Ground-state energy in 12 dimensions of matter with the Gaussian core exp(−4r²)

Identical classical particles lie in 12 dimensions at mean density 1, with the pair energy v(r) = exp(−4r²). Bound e₀, the infimum of the energy per particle e over all periodic configurations, with any cell and any number of particles in it.

Bounds are rounded outwards (lower ones down, upper ones up). Gaps come from the printed bounds.

Write v = s + w with s ≥ 0 and ŵ ≥ 0. This Gaussian has v̂(0) = (π/4)⁶ = 0.2347, less than v(0) = 1, so take s = v and w = 0. Poisson summation gives
e = b + ½ Σ n s(r) + ½ Σ m ŵ(k),
where n is the mean number of partners at distance r, m ≥ 0 is the Bragg intensity at |k| > 0 (1 for each reciprocal vector of a lattice), and transforms use exp(−2πik·x). Both sums are nonnegative, as in Onsager's argument, so e₀ ≥ b = [ŵ(0) − w(0)]/2 = 0.

Crystals, with the nonzero sum taken over all shells and its tail bounded:
crystal | first two r (n) | ½ Σ n s | first two k (m) | e, at most
Coxeter–Todd | 1.52 (756), 1.861 (4032) | 0.03882 | 1.52 (756), 1.861 (4032) | 0.03882
D₁₂⁺ | 1.414 (264), 1.732 (2048) | 0.05105 | 1.414 (264), 1.732 (2048) | 0.05105
D₁₂ | 1.335 (264), 1.888 (7944) | 0.1085701 | 1.059 (24), 1.498 (264) | 0.10858
D₁₂* | 1.059 (24), 1.498 (264) | 0.1555004 | 1.335 (264), 1.888 (7944) | 0.15551
ℤ¹² | 1 (24), 1.414 (264) | 0.269951 | 1 (24), 1.414 (264) | 0.26996

The sums can't both be small. For any radial Schwartz function g, Σ n g(r) − Σ m ĝ(k) = ĝ(0) − g(0), so g ≤ s and ĝ ≥ −ŵ give Cohn and Kumar's bound e₀ ≥ b + [ĝ(0) − g(0)]/2. One shell, the same in r and k, satisfies this identity for every cubic in x = πr² times e⁻ˣ if x² − 12x + 28 = 0 and n = m = eˣ/((1/3)x − 1). The larger root is x = 8.828, so r = 1.6764 and n = 3513. A cubic can thus gain at most (3513/2)(1.313×10⁻⁵ + 0), which rounds up to 0.0231. With x = πr² and y = πk², the transform takes x, x², x³ times e⁻ˣ to 6 − y, 42 − 14y + y², 336 − 168y + 24y² − y³ times e⁻ʸ. So
g = (0.0405 + 0.00412x + 0.00357x² − 0.000388x³) e⁻ˣ has
ĝ = (0.084792 + 0.011084y − 0.005742y² + 0.000388y³) e⁻ʸ.
Interval arithmetic proves both inequalities for this pair, which gains 0.022146: e₀ ≥ 0.022.

Optimized polynomials, verified in the same way. Gaps are relative to the upper bound. The shells (uncertified) are the first with a weight over 0.001 in the relaxed optimum, the cheapest n, m ≥ 0 that obey Poisson's formula to that degree. No configuration need have them.
degree | r (n) | k (m) | lower bound | gap | seconds
3 | 1.676 (3513) | 1.676 (3513) | 0.0230 | 41% | 0.1
7 | 1.612 (1930), 2.229 (6.98×10⁴) | 1.611 (1930), 2.229 (6.98×10⁴) | 0.02989 | 23% | 0.1
11 | 1.595 (1646), 2.153 (3.92×10⁴) | 1.595 (1646), 2.153 (3.92×10⁴) | 0.03161 | 19% | 0.2
19 | 1.589 (1551), 2.123 (3.07×10⁴) | 1.589 (1551), 2.123 (3.07×10⁴) | 0.03223 | 17% | 0.3
31 | 1.588 (1540), 2.119 (29684) | 1.588 (1540), 2.119 (29684) | 0.03228 | 17% | 0.3
So 0.03228 ≤ e₀ ≤ 0.03882.

On the Coxeter–Todd crystal, the slack n (s − g)/2 or m (ŵ + ĝ)/2 of the last g is shared as 24.2% at r = 1.52, 30.7% at r = 1.861, 0.4% at r = 2.149, 14.3% at k = 1.52, 23.8% at k = 1.861, 0.3% at k = 2.149 and 6.3% farther out.